Finite-size gap criteria for a qutrit chain with a matrix-product ground state

On an infinite chain with the states |0⟩, |1⟩, |2⟩, Ω has amplitudes ⋯A(s₁)A(s₂)⋯, where
A(0) = [[1,3], [2,0]]
A(1) = [[0,1], [2,0]]
A(2) = [[2,−2], [−1,0]]
In H = Σhᵢ, each h projects 2 adjacent sites on the kernel of their density matrix in Ω. Bound the bulk gap Δ.

All bounds are rounded outwards (lower ones down, upper ones up). The percentage width comes from the printed bounds, as does the percentage after “at least”, which is rounded down.

The entries of A(s₁)A(s₂) give the 2-site states that occur in Ω:
(1,1): 7|00⟩ + 6|01⟩ − |02⟩ + 2|10⟩ + 2|11⟩ − |12⟩ − 2|20⟩ − 4|21⟩ + 6|22⟩
(1,2): 3|00⟩ + |01⟩ − 2|02⟩ + 6|20⟩ + 2|21⟩ − 4|22⟩
(2,1): 2|00⟩ + 4|02⟩ + 2|10⟩ + 4|12⟩ − |20⟩ − 2|22⟩
(2,2): 6|00⟩ + 2|01⟩ − 4|02⟩ + 6|10⟩ + 2|11⟩ − 4|12⟩ − 3|20⟩ − |21⟩ + 2|22⟩
They span 4 of 9 dimensions. Products of length 2 span all 2×2 matrices and 3 sites have exactly 4 zero-energy states. So on any longer stretch those differ only by their end indices, and Ω is the infinite chain's only one. The range of h is the orthogonal complement, spanned by these vectors:
|00⟩ + |01⟩ − 2|10⟩ − |11⟩ − |12⟩ − 2|20⟩ − 2|22⟩
2|02⟩ − |10⟩ + 4|11⟩ − 2|12⟩ − |22⟩
|00⟩ − |01⟩ − |02⟩ − |11⟩ + 2|12⟩ + 4|21⟩ + 3|22⟩
2|00⟩ − 4|01⟩ − |02⟩ − 2|10⟩ + 3|11⟩ + |12⟩ − 2|21⟩
2|00⟩ − 2|01⟩ + 4|02⟩ + |10⟩ − 6|11⟩ − 4|12⟩ + 2|20⟩ + 2|22⟩

H² is H plus anticommutators, and only those of overlapping terms can be negative. Projectors obey {h₁,h₂} ≥ −c(h₁ + h₂), where c² is the largest eigenvalue x < 1 of h₁h₂. Its distinct blocks with such an x above 0:
On the 27 states connected to |000⟩ h₁ and h₂ have ranks 15 and 15; x = 0.866
So c ≤ 0.931: H² ≥ (1 − 2c)H has coefficient −0.862 and fails.

Finite-size criteria. Let εₘ be the least nonzero level of m consecutive terms. Here ε₅ ≥ 0.0444, so for weights wⱼ the translates of (Σwⱼhⱼ)² sum to at least ε₅(Σwⱼ)²H/5, by Cauchy–Schwarz. That sum counts the products of terms n apart with weight qₙ = Σwⱼwⱼ₊ₙ. Compared with q₁H², it lacks only products of commuting terms, which are ≥ 0, and h² = h bounds its excess.
Knabe's flat weights: w = (1, 1, 1, 1, 1), q = (5, 4, 3, 2, 1), so 4H² + H ≥ (5²/5)·0.0444H, which is empty unless ε₅ > 1/5.
Gosset and Mozgunov's j(m + 1 − j): w = (5, 8, 9, 8, 5), q = (259, 224, 154, 80, 25), so 224H² + 35H ≥ (35²/5)·0.0444H, which is empty unless ε₅ > 1/7.

The transfer map E(X) = ΣA(s)XA(s)ᵀ is [[5,−1,−1,14], [0,0,10,0], [0,10,0,0], [9,0,0,0]] on X₁₁,X₁₂,X₂₁,X₂₂. From (x + 10)(x + 9)(x − 10)(x − 14) = 0 its top eigenvalue is λ = 14, with left eigenvector L = [[4,−1], [−1,4]] and right R = diag(14, 9). The next in modulus is 10, so the correlation length is 2.97.

One site has density matrix [[274,152,−129], [152,130,−120], [−129,−120,240]]/644. A single mode Σₓe^(ikx)(Oₓ − ⟨O⟩)Ω is orthogonal to Ω, so Δ is at most its energy f/S, where f and S are the Fourier sums over all x of ⟨O₀†HOₓ⟩ and of the connected Cₓ = ⟨O₀†Oₓ⟩. Cₓ and S come from unrounded values:
O | ⟨O⟩ | C₀, C₁, C₂ | f | k | S | Δ ≤
|0⟩⟨0| | 137/322 | 0.244, 0.0337, 0.0305 | 0.1676 + 0.03171 cos k | 0 | 0.5076 | 0.393
|0⟩⟨1| | 38/161 | 0.146, −0.00679, 0.00747 | 0.1117 + 0.01562 cos k | π | 0.2016 | 0.477
|0⟩⟨2| | −129/644 | 0.333, −0.0319, 0.0509 | 0.179 + 0.0772 cos k | π | 0.681 | 0.150
|1⟩⟨0| | 38/161 | 0.370, −0.00679, 0.00747 | 0.5066 + 0.1198 cos k | π | 0.4252 | 0.910
|1⟩⟨1| | 65/322 | 0.161, −0.0203, 0.0131 | 0.2072 + 0.04957 cos k | π | 0.2750 | 0.574
|1⟩⟨2| | −30/161 | 0.338, 0.00210, 0.0160 | 0.443 + 0.0882 cos k | π | 0.392 | 0.906
|2⟩⟨0| | −129/644 | 0.385, −0.0319, 0.0509 | 0.199 + 0.0299 cos k | π | 0.734 | 0.231
|2⟩⟨1| | −30/161 | 0.167, 0.00210, 0.0160 | 0.0877 + 0.00688 cos k | π | 0.221 | 0.366
|2⟩⟨2| | 60/161 | 0.234, 0.0519, 0.0212 | 0.1206 + 0.04030 cos k | 0 | 0.5295 | 0.304
Optimizing a plane wave of one tensor B that replaces the A's on 1, 2, 3, 4, 5 sites (8, 24, 72, 216, 648 parameters, 3 s) gives Δ ≤ 0.0271, 0.0250, 0.0238, 0.0235, 0.0233 at k = 0, π, π, π, π.

The lower bounds from each length follow, but no length makes a finite-size criterion positive. A semidefinite program also finds a γ for which H² − γH splits into positive m-term pieces and positive distant products, so Δ ≥ γ.
m | largest matrix | εₘ ≥ | unknowns in the program | γ | seconds
2 | 27 | 0.0692 | 15 | fails (≈ −0.47) | 0.02
3 | 81 | 0.0697 | 276 | fails (≈ −0.040) | 0.2
4 | 243 | 0.0449 | 3003 | 0.0112 | 11
5 | 729 | 0.0444 | – | not run | 0.5

So 0.0112 ≤ Δ ≤ 0.0233, a width of 52% of the upper bound. The level ε₅ exceeds Δ by at least 90%.

Multiplying A(2) by t and rebuilding h gives these brackets, from γ on 3 terms and B on 4 sites:
t | correlation length | Δ
1/3 | 3.64 | 0 to 0.000817
1/2 | 3.45 | 0 to 0.00346
1 | 2.97 | 0 to 0.0235
2 | 1.30 | 0.0277 to 0.0715
3 | 0.991 | 0.0374 to 0.0857